Frustrating spins 1/2 on a butterfly

All 4 sites have spin s = 1/2. H = Σ J Sᵢ·Sⱼ over 5 bonds:
J = 4 on 1–2
J = 3 on 1–3, 1–4
J = x on 2–3, 2–4
As x rises from 0, bound the first point x* at which the ground state's total spin changes.

Bounds are rounded outwards (lower ones down, upper ones up), and the intercepts and slopes of the states' lines are rounded up. Percentages come from the printed bounds.

Write H = A + xB. For x ≤ 0, Lieb–Mattis applies to the sublattices {1} and {2,3,4}, of spins 1/2 and 3×1/2 = 3/2, so S = 1. Let E be the lowest energy with S = 1, and F that of the other 2 sectors. Certified diagonalization (<0.1 s) gives, at x = 0:
S | multiplets | energy ≥ | slope ⟨B⟩ ≤
0 | 2 | −3.001 | 0.001
1 | 3 | −4.213 | 0.487
2 | 1 | 2.499 | 0.501

Split B into solvable pieces, with S(…) summing spins:
  S₂·S(3,4) ≥ −(1/2)×(1 + 1) = −1
So B ≥ −1. By Weyl, F ≥ −3.001 − x while E's state at x = 0 gives E ≤ −4.212 + 0.487x, so x* ≥ 1.211/1.487 ≥ 0.814.

E and F are concave, so they lie above their chords and below their states' lines ⟨A⟩ + x⟨B⟩. The spin holds while one of E's lines is under F's chords, and has changed once one of F's lines is under E's chords. A coarse scan first finds the spin changed at x = 3, so start there.
x = 3: E ≥ −3.001 with line −2.999 + 0.001x, and F ≥ −5.001 (S = 0) with line −1.999 − 0.999x.
  −4.212 + 0.487x minus F's chord is −1.211 at 0 and 2.25 at 3, so x* ≥ 3×1.211/3.461 ≥ 1.04.
  −1.999 − 0.999x minus E's chord is 2.214 at 0 and −1.995 at 3, so x* ≤ 3×2.214/4.209 ≤ 1.58.
x = 1.3: E ≥ −3.592 with line −4.193 + 0.463x, and F ≥ −3.301 (S = 0) with line −1.999 − 0.999x.
  [0, 1.3] is safe: at worst, at 1.3, −3.591 < −3.301.
  −4.193 + 0.463x minus F's chord is −0.2901 at 1.3 and 2.197 at 3, so x* ≥ 1.3 + 1.7×0.2901/2.4871 ≥ 1.498.
  −1.999 − 0.999x minus E's chord is 0.2943 at 1.3 and −1.995 at 3, so x* ≤ 1.3 + 1.7×0.2943/2.2893 ≤ 1.519.
x = 1.53: E ≥ −3.4864 with line −4.1795 + 0.4531x, and F ≥ −3.5301 (S = 0) with line −1.9999 − 0.9999x.
  −4.1795 + 0.4531x minus F's chord is −0.28947 at 1.3 and 0.043843 at 1.53, so x* ≥ 1.3 + 0.23×0.28947/0.333313 ≥ 1.4997.
  −1.9999 − 0.9999x minus E's chord is 0.29223 at 1.3 and −0.043347 at 1.53, so x* ≤ 1.3 + 0.23×0.29223/0.335577 ≤ 1.5003.

So 1.4997 ≤ x* ≤ 1.5003. The width is 0.040% of the lower end, and Weyl's bound reached 54% of that end. To first order in x, S = 0 would cross at (−3.001 + 4.213)/(0.487 − 0.001) ≈ 2.49. Classical spins start to cant near 1.20. Further diagonalization finds a ground state with S = 0 at x = 1.51, 3, 4.5, 6, 9, 15 and 30.